Cutting a C₁₈H₁₄ hydrocarbon with three hexagons into fragments: lower bounds in the Hubbard model

The molecule is C₁₈H₁₄, with the SMILES C=Cc1cccc2c1c(C=C)cc1ccccc12. Its 18 carbons, numbered in that order, have one π orbital each, and the 20 bonds are 1–2–…–11, 12–13–…–18, 3–8, 7–18, 9–12 and 13–18. The Hamiltonian is H = −t Σ hᵢⱼ + U Σ nᵢ↑nᵢ↓, where hᵢⱼ = Σσ (c†ᵢσ cⱼσ + h.c.) hops along a bond. Here t = 1 and U = 6, so energies are in units of t.

We bound E₀, the lowest energy of this finite lattice model with 18 π electrons, using interacting pieces of at most six atoms.

Bounds are rounded outwards (lower ones down, upper ones up). Gaps and percentages come from the printed numbers.

From above, the best determinant found, which breaks spin symmetry with |n↑ − n↓| up to 0.94, gives −6.422 and a matrix-product state of bond dimension 200 gives E₀ ≤ −8.261, with a hopping energy of −15.3. For a lower bound, put xᵢ = nᵢ − 1 and qᵢ = xᵢ²/2. Since Σxᵢ = 0, the on-site terms equal 6Σqᵢ. If H is cut into pieces, E₀ is at least the sum of their lowest eigenvalues, each taken over all electron numbers N and spins S (Anderson's bound).

Start with the hexagons with linking pieces. A linking piece is a bond that those rings miss, with its neighbours if that makes at most six. Each term is shared equally among those of the five pieces that contain it. Like pieces share a row.

piece | how many | N, S | energy ≥
−(h₁₂ + h₂₃) − (1/2)(h₃₄ + h₃₈) + 6(q₁ + q₂) + 3(q₃ + q₄) + (3/2)q₈ | 2 | 5, 1/2 | −1.444
−(1/2)(h₃₄ + h₃₈ + h₇₈) − (h₄₅ + h₅₆ + h₆₇) + 3(q₃ + q₄ + q₇) + 6(q₅ + q₆) + (3/2)q₈ | 1 | 6, 0 | −2.400
−(1/2)(h₇₈ + h₈₉ + h₉,₁₂ + h₁₃,₁₈) − (h₇,₁₈ + h₁₂,₁₃) + 3(q₇ + q₉ + q₁₂ + q₁₃ + q₁₈) + (3/2)q₈ | 1 | 6, 0 | −2.704
−(h₁₃,₁₄ + h₁₄,₁₅ + h₁₅,₁₆ + h₁₆,₁₇ + h₁₇,₁₈) − (1/2)h₁₃,₁₈ + 3(q₁₃ + q₁₈) + 6(q₁₄ + q₁₅ + q₁₆ + q₁₇) | 1 | 6, 0 | −2.727

So E₀ ≥ −2×1.444 − 2.400 − 2.704 − 2.727 = −10.719. The pieces' ground states disagree: ⟨h₈₉⟩ is 0.97 in {8, 9, 10, 11, 12} but 1.28 in {7, 8, 9, 12, 13, 18} (the trial state has 0.62), and ⟨q₁₂⟩ is 0.026 in {8, 9, 10, 11, 12} but 0.114 in {7, 8, 9, 12, 13, 18} (the trial state has 0.061). Moving a little of a term to the piece where it contributes the higher energy raises the sum.

The next table tunes the shares, then adds a free-electron piece that spans the whole graph (its minimum is −Σ|one-electron levels|), and then lets overlapping pieces trade terms Sᵢ·Sⱼ, xᵢxⱼ and longer hops that cancel in the sum. A piece that lies inside a larger one is dropped.

pieces | how many | atoms in each | equal | tuned | free piece | trades | gap/hopping energy | seconds
bonds | 20 | 2 | −21.57 | −21.26 | −17.72 | −17.72 | 62% | 5.3
stars (an atom and its neighbours) | 16 | 3–4 | −12.41 | −10.25 | −10.25 | −10.15 | 12% | 7.0
connected triples | 28 | 3 | −13.82 | −11.93 | −11.93 | −11.87 | 24% | 12
hexagons with linking pieces | 5 | 5–6 | −10.72 | −10.25 | −10.25 | −10.16 | 12% | 13
connected sets of four | 47 | 4 | −13.62 | −9.97 | −9.97 | −9.66 | 9.1% | 100
bonds with all their neighbours | 18 | 4–6 | −12.06 | −9.53 | −9.53 | −9.27 | 6.6% | 59

For the bonds with all their neighbours, the three steps remove 67%, 0% and 7% of the equal shares' gap. The connected sets of four end above the hexagons with linking pieces, although the latter have up to six atoms.

Here is a whole certificate on the stars, with the shares from the column “tuned” rounded. A piece's slack is its mean in the trial state less its bound.

piece | copies | N, S | energy ≥ | slack
−h₁₂ − 0.6h₂₃ + 6q₁ + 5.8q₂ − 0.1q₃ | 1 | 3, 1/2 | −0.810 | 0.029
−0.4h₂₃ − 0.6h₃₄ − 0.5h₃₈ + 0.2q₂ + 5.8q₃ + 1.1q₄ − 0.1q₈ | 1 | 4, 1 | −0.711 | 0.171
−0.4(h₃₄ + h₄₅) − 0.1q₃ + 4.4q₄ + 0.6q₅ | 1 | 3, 1/2 | −0.425 | 0.091
−0.5(h₃₈ + h₇₈ + h₈₉) + 0.4q₃ + 0.1q₇ + 6q₈ + 0.2q₉ | 1 | 4, 1 | −0.720 | 0.206
−0.6(h₄₅ + h₅₆) + 0.5q₄ + 4.8q₅ + 0.8q₆ | 1 | 3, 1/2 | −0.736 | 0.139
−0.4h₅₆ − 0.3h₆₇ + 0.6q₅ + 4.1q₆ − 0.1q₇ | 1 | 2, 0 or 4, 0 | −0.369 | 0.092
−0.7h₆₇ − 0.5(h₇₈ + h₇,₁₈) + 1.1q₆ + 5.9q₇ + 0.2q₈ − 0.1q₁₈ | 1 | 3, 1/2 or 5, 1/2 | −0.875 | 0.222
−0.5(h₇,₁₈ + h₁₃,₁₈) − 0.7h₁₇,₁₈ + 0.1q₇ + 1.2q₁₇ + 6.3q₁₈ | 1 | 4, 1 | −0.826 | 0.213
−0.5h₈₉ − 0.4h₉,₁₀ − 0.7h₉,₁₂ − 0.1q₈ + 5.6q₉ + 0.1q₁₀ + 1.6q₁₂ | 1 | 3, 1/2 or 5, 1/2 | −0.797 | 0.173
−0.6h₉,₁₀ − h₁₀,₁₁ − 0.1q₉ + 5.9q₁₀ + 6q₁₁ | 1 | 3, 1/2 | −0.803 | 0.027
−0.3(h₉,₁₂ + h₁₂,₁₃) + 0.3q₉ + 3q₁₂ − 0.1q₁₃ | 1 | 3, 1/2 | −0.359 | 0.096
−0.7(h₁₂,₁₃ + h₁₃,₁₄) − 0.5h₁₃,₁₈ + 1.4q₁₂ + 6.2q₁₃ + 0.9q₁₄ − 0.1q₁₈ | 1 | 4, 1 | −0.944 | 0.231
−0.3h₁₃,₁₄ − 0.4h₁₄,₁₅ − 0.1q₁₃ + 3.8q₁₄ + 0.7q₁₅ | 1 | 2, 0 or 4, 0 | −0.379 | 0.087
−0.6h₁₄,₁₅ − 0.5h₁₅,₁₆ + 1.3q₁₄ + 5.4q₁₅ − 0.1q₁₆ | 1 | 3, 1/2 | −0.591 | 0.102
−0.5h₁₅,₁₆ − 0.6h₁₆,₁₇ − 0.1q₁₅ + 5.4q₁₆ + 1.2q₁₇ | 1 | 3, 1/2 | −0.598 | 0.106
−0.4h₁₆,₁₇ − 0.3h₁₇,₁₈ + 0.7q₁₆ + 3.6q₁₇ − 0.1q₁₈ | 1 | 2, 0 or 4, 0 | −0.392 | 0.087

So E₀ ≥ −0.810 − 0.711 − 0.425 − 0.720 − 0.736 − 0.369 − 0.875 − 0.826 − 0.797 − 0.803 − 0.359 − 0.944 − 0.379 − 0.591 − 0.598 − 0.392 = −10.335. The slacks add up to 2.072, which is this certificate's gap up to rounding, and 11% of that lies in the piece on {12, 13, 14, 18}. The best entry in the table of all the cuts gives −9.27 ≤ E₀ ≤ −8.261.